A one-dimensional cluster A₃BC with contact forces

The real line holds three bosons A of mass 3, one particle B of mass 5 and one particle C of mass 5. H = Σpᵢ²/2mᵢ + Σgᵢⱼδ(xᵢ − xⱼ) over ten pairs (ħ = 1), where g(AA) = −2, g(AB) = −3, g(AC) = −2 and g(BC) = −1. Is A₃BC stable, and where is the bottom E of its spectrum?

Decimal bounds, including those on the margin of stability, are rounded outwards (lower ones down, upper ones up). Percentages come from the printed bounds.

A pair of reduced mass μ has the cusp exp(−κ|x|), with κ = −μg: κ(AA) = 2 × 3/2 = 3, κ(AB) = 3 × 15/8 = 45/8, κ(AC) = 2 × 15/8 = 15/4 and κ(BC) = 1 × 5/2 = 5/2. So A₂ is bound at −½ × 3 × 2 = −3, AB is bound at −½ × 45/8 × 3 = −135/16, AC is bound at −½ × 15/4 × 2 = −15/4 and BC is bound at −½ × 5/2 × 1 = −5/4.

Hall–Post: the internal kinetic energy is the sum of the pairs' relative ones with weights (mᵢ + mⱼ)/19, and each weight divides that pair's energy. That gives E ≥ −3 × 3/(6/19) − 3 × (135/16)/(8/19) − 3 × (15/4)/(8/19) − (5/4)/(10/19) = −15067/128 ≥ −117.7110.

Barta: E is at least the least Hψ/ψ of any positive ψ. The product ψ of the ten cusps cancels every δ, and decays in each gap at the rate a = Σκ of the pairs spanning it. With vᵢ = −∂ᵢ ln ψ/mᵢ, the ten orderings up to reflection have
ordering | a | v | Hψ/ψ = −Σ½mv² | probability
AAABC | 123/8, 99/4, 225/8, 55/4 | −41/8, −25/8, −9/8, 23/8, 11/4 | −6113/64 | 0.0931
AAACB | 123/8, 99/4, 225/8, 155/8 | −41/8, −25/8, −9/8, 7/4, 31/8 | −6473/64 | 0.0660
AABAC | 123/8, 99/4, 173/8, 55/4 | −41/8, −25/8, 5/8, 21/8, 11/4 | −5393/64 | 0.1210
AABCA | 123/8, 99/4, 173/8, 123/8 | −41/8, −25/8, 5/8, 5/4, 41/8 | −6293/64 | 0.1082
AACAB | 123/8, 99/4, 47/2, 155/8 | −41/8, −25/8, 1/4, 11/8, 31/8 | −6053/64 | 0.0790
AACBA | 123/8, 99/4, 47/2, 123/8 | −41/8, −25/8, 1/4, 13/8, 41/8 | −6413/64 | 0.0996
ABAAC | 123/8, 47/2, 173/8, 55/4 | −41/8, −13/8, 5/8, 21/8, 11/4 | −4853/64 | 0.1275
ABACA | 123/8, 47/2, 173/8, 123/8 | −41/8, −13/8, 5/8, 5/4, 41/8 | −5753/64 | 0.1140
ACAAB | 123/8, 173/8, 47/2, 155/8 | −41/8, −5/4, −5/8, 11/8, 31/8 | −5393/64 | 0.0905
BAAAC | 155/8, 47/2, 173/8, 55/4 | −31/8, −11/8, 5/8, 21/8, 11/4 | −4493/64 | 0.1011
The least value, in AAACB, proves E ≥ −6473/64 ≥ −101.1407. The probabilities go as 1/Πa, and averaging with their unrounded values gives E ≤ −88.4944.

The v need not be a gradient. Squaring ∂ᵢ + mᵢvᵢ proves E ≥ −max Σ½mv² whenever the separation speeds of two neighbours, before and after their exchange, add up to at least −2g: 4 for AA, 6 for AB, 4 for AC and 2 for BC. The optimum rounds to this, with v reversed and negated in mirror images.
ordering | v | Σ½mv²
AAABC | −5.01, −3.01, −1.01, 2.59, 2.81 | 89.28095
AAACB | −4.93, −2.93, −0.93, 1.74, 3.52 | 89.17705
AABAC | −5.12, −3.12, 0.21, 2.61, 3.15 | 89.05785
AABCA | −4.95, −2.95, 0.58, 1.31, 4.77 | 89.0681
AACAB | −4.9, −2.9, −0.02, 1.31, 3.9 | 89.23015
AACBA | −4.86, −2.86, 0.21, 1.48, 4.89 | 89.1532
ABAAC | −5.2, −2.08, 0.59, 2.59, 3.31 | 89.35055
ABACA | −5.08, −1.82, 0.65, 1.58, 4.86 | 89.29475
ACAAB | −4.86, −1.71, −0.59, 1.41, 4.15 | 89.3002
BAAAC | −4.35, −1.47, 0.53, 2.53, 3.38 | 89.1313
In AABCA, for instance, AA has 2 × 2 = 4, AB has 3.53 + 2.47 = 6 with ABACA, BC has 0.73 + 1.27 = 2 with AACBA and CA has 3.46 + 0.54 = 4 with AABAC. Hence E ≥ −89.35055.

For an upper bound, let the rate in a gap depend freely on the two groups that it separates: a = 15 for A–A₂BC, 19.9 for B–A₃C, 15.2 for C–A₃B, 24.2 for A₂–ABC, 24.1 for AB–A₂C, 22.6 for AC–A₂B and 27.6 for BC–A₃.
ordering | probability, rounded to sum to 1 | v | Σ½mv² | contacts Σga
AAABC | 0.0945 | −5, −46/15, −17/15, 2.48, 3.04 | 92.01 | −30 − 48.4 − 82.8 − 15.2 = −176.4
AAACB | 0.0721 | −5, −46/15, −17/15, 1.54, 3.98 | 99.06 | −30 − 48.4 − 55.2 − 19.9 = −153.5
AABAC | 0.1153 | −5, −46/15, 0.32, 37/15, 3.04 | 84.09 | −30 − 72.6 − 67.8 − 30.4 = −200.8
AABCA | 0.1169 | −5, −46/15, 0.32, 1.52, 5 | 95.14 | −30 − 72.6 − 22.6 − 30 = −155.2
AACAB | 0.0826 | −5, −46/15, 0.02, 1.4, 3.98 | 94.15 | −30 − 48.4 − 48.2 − 59.7 = −186.3
AACBA | 0.1096 | −5, −46/15, 0.02, 1.82, 5 | 97.39 | −30 − 48.4 − 24.1 − 45 = −147.5
ABAAC | 0.1158 | −5, −1.82, 0.5, 37/15, 3.04 | 78.39 | −45 − 72.3 − 45.2 − 30.4 = −192.9
ABACA | 0.1174 | −5, −1.82, 0.5, 1.52, 5 | 89.43 | −45 − 72.3 − 45.2 − 30 = −192.5
ACAAB | 0.0885 | −5, −1.52, −0.5, 1.4, 3.98 | 86.19 | −30 − 45.2 − 48.2 − 59.7 = −183.1
BAAAC | 0.0873 | −3.98, −1.4, 0.5, 37/15, 3.04 | 75.15 | −59.7 − 48.2 − 45.2 − 30.4 = −183.5
The unrounded entries give E ≤ −88.8774, and sums of 3, 8 and 24 such functions, with identical particles told apart and then symmetrized, give −88.9597, −88.9999 and −89.0181 (1.8 s).

Against E ≤ −89.0181, relative gaps are 32% for Hall–Post, 14% for Barta and 0.21% for the unrounded v, whose bound is −89.2020 (30 ms). Uncertified, the optimum's multipliers (and the trial state) give probability 0.120 (0.118) to ABACA, 0.123 (0.118) to AABCA and 0.111 (0.115) to AABAC, the trial state's three likeliest orderings, while ⟨δ⟩ is 7.28 (7.26) for AA, 8.97 (8.94) for AB, 7.69 (7.67) for AC and 7.85 (8.02) for BC.

The same bound on the fragments gives thresholds of at least −54.6448 for C + A₃B, at least −45.4396 for A + A₂BC, at least −33.7401 for B + A₃C, at least −29.4029 for AC + A₂B, at least −22.4354 for AB + A₂C, at least −20.0698 for A₂ + ABC and −53/4 for BC + A₃. So A₃BC is stable, by at least 34.3733, or about 39% of |E|.